A moment bootstrap for the Hubbard model with correlated hopping on the square lattice at n = 5/3

Spin-½ electrons move on an infinite two-dimensional lattice. The bond vectors, in the lattice basis, are (1,0), (0,1). Each site has four bonds.

  H = Σ_bonds [−t T_ij + κ(X_ij + X_ji)] + Σ_sites U d_i,

with T_ij = Σ_σ (c†_iσ c_jσ + h.c.), n_i = n_i↑ + n_i↓, d_i = n_i↑ n_i↓ and X_ij = Σ_σ (c†_iσ c_jσ + h.c.) n_i,−σ. Here t = 1, κ = 0.8 and U = 2. There are n = 5/3 electrons per site, and e is the ground-state energy per site. Which families of operators raise the lower bound on e most?

Bounds on e are rounded outwards (lower ones down, upper ones up). Gaps and percentages come from the rounded bounds.

For any operators O_a, the matrix ⟨O_a† O_b⟩ is positive semidefinite. The expectation values (moments) of a ground state averaged over the symmetries of H obey this. So the least energy of all symmetric moments that do, and that have the given density, is a lower bound, which a sum of squares certifies. Sites are named by position, so 10 is the site at (1,0). The equation of motion
  [c↑(11), H] = −[c↑(01) + c↑(10) + c↑(12) + c↑(21)] + 0.8 n↓(01) c↑(01) + 0.8 n↓(10) c↑(10) + 2 n↓(11) c↑(11) + 0.8 n↓(12) c↑(12) + 0.8 n↓(21) c↑(21) + 0.8 [c†↓(01) + c†↓(10) + c†↓(12) + c†↓(21)] c↓(11) c↑(11) + 0.4 n(11) [c↑(01) + c↑(10) + c↑(12) + c↑(21)] − 0.8(S(11)·σ [c(01) + c(10) + c(12) + c(21)])↑
suggests which O to try, with S_i the spin at i and σ the Pauli matrices.

Positive density matrices on single bonds, kept throughout, give e ≥ 0.5333. At that optimum the amplitudes g = ⟨c†_i↑ c_j↑⟩ around a site have Σg² = 4 × 0.1667² ≈ 0.111, within Pauli's limit ⟨n↑⟩(1 − ⟨n↑⟩) = 0.833 × 0.167 ≈ 0.139. Operators are taken from windows: those of radius 0 to 2, counted in bonds, around the sites 00 01 02 10 11 hold 5, 14 and 27 sites. Taking as O every c_i and c†_i in the largest window gives 0.6044. That optimum has Σg² = 4 × 0.1317² ≈ 0.069. The site is empty, spin up, spin down or doubly occupied with probabilities 0.0065, 0.16015, 0.16015 and 0.6732, for which Cauchy–Schwarz allows 0.16015(√0.0065 + √0.6732)² ≈ 0.130. Adding b_iσ = (2n_i,−σ − 1)c_iσ gives 0.7348. With windows of radius 0, 1 and 2 this bound is 0.5333, 0.7131 and 0.7348.

Upper bounds come from trial states. Uncorrelated sites, filled at random so as to minimize just the on-site terms, have energy 4/3. A Hartree–Fock state (local spins up to 0.17, a net spin of 0.17 per site) gives e ≤ 0.8833. Separate strips holding 7/8 of the bonds, in matrix-product states of bond dimension 120, give e ≤ 0.8646. A gap is the distance from a lower bound to 0.8646, relative to the energy 4/3 − 0.8646 ≈ 0.4687 gained over the uncorrelated sites.

Each round now tries every remaining family and keeps the best. One-site operators fill the window of radius 2, and the others that of radius 1, which has 19 bonds. Here a pair i, j is a bond; l is two bonds from i; ñ_i = n_i − 1. Adjoints and all spin components are included. The 4-site ρ is the density matrix of the sites 00 01 10 11. Trials above a size limit were skipped. Each entry is the rise of the rounded lower bound, in percent of the distance 0.1298 from 0.7348 to the upper bound, and 0 stands for anything under 0.05.
family | new moments at first | round 1 | round 2 | round 3 | round 4
{n_i, n_i², S_i, c†_i c_j} | 194 | 0.2 | 0 | 0 | 0
{c_i c_i, c_i c_j} | 72 | 0 | 0 | 0 | 0
ñ_i c_j | 133 | 8.2 | 3.1 | 1.8 | not tried
S_i c_j | 181 | 20.9 | 5.7 | kept | kept
c†_i c_j c_j | 133 | 0.9 | 1.5 | 1.5 | not tried
S_i S_j | 51 | 0 | 0 | 0 | 0
{c†_i b_j, b†_i b_j} | 427 | 2.5 | 2.5 | 0.1 | not tried
S_i b_j | 181 | 29.3 | kept | kept | kept
c†_i c_l | 157 | 0 | 0 | 0 | 0
c_i c_l | 86 | 0 | 0 | 0 | 0
S_i c_l | 378 | 7.3 | 2.5 | 4.2 | kept
4-site ρ | 162 | 0.7 | 4.7 | 1.5 | 1.2
Once S_i b_j is in, the gain from 4-site ρ grows from 0.7% to 4.7%. Most of what S_i c_j offered in round 1 is also supplied by S_i b_j.

In the ladder each row adds to those above it. The last columns are some uncertified means at one optimum. Sums and limits use their unrounded values.
added | moments | largest matrix | seconds for this solve alone | lower bound | gap | d_i | T_ij | X_ij | S_i·S_j | Σg² | its Cauchy–Schwarz limit
bonds only | 10 | 4 | <0.1 | 0.5333 | 71% | 0.667 | −0.667 | −0.667 | 0.000 | 0.111 | 0.111
c_i | 27 | 27 | <0.1 | 0.6044 | 56% | 0.673 | −0.527 | −0.561 | −0.017 | 0.069 | 0.130
b_i | 61 | 54 | 0.1 | 0.7348 | 28% | 0.673 | −0.447 | −0.470 | −0.055 | 0.050 | 0.130
S_i b_j | 242 | 92 | 0.6 | 0.7728 | 20% | 0.680 | −0.394 | −0.430 | −0.010 | 0.039 | 0.135
S_i c_j | 564 | 130 | 3 | 0.7802 | 18% | 0.673 | −0.406 | −0.431 | −0.009 | 0.041 | 0.130
S_i c_l | 1415 | 186 | 15 | 0.7857 | 17% | 0.674 | −0.390 | −0.419 | −0.017 | 0.038 | 0.131
4-site ρ | 1550 | 186 | 20 | 0.7872 | 17% | 0.669 | −0.407 | −0.427 | −0.019 | 0.041 | 0.124

From the bound 0.7872 after round 4, leaving out b_i costs 0.0614; c_i costs 0.0373; S_i b_j costs 0.0120; S_i c_l costs 0.0050; S_i c_j costs 0.0043; 4-site ρ costs 0.0015.

The gap 0.0774 of the best bound splits among the terms of H by the difference of their uncertified means:
term | coefficient per site | mean in the bound | in the best trial state | part of the gap
d_i | 2 | 0.6694 | 0.6680 | −0.003
T_ij | −2 | −0.4068 | −0.3509 | −0.112
X_ij | 3.2 | −0.4266 | −0.3666 | 0.192

Result: 0.7872 ≤ e ≤ 0.8646, a gap of 17%. The best mean-field energy found, 0.8833, is too high by 0.0187 to 0.0961.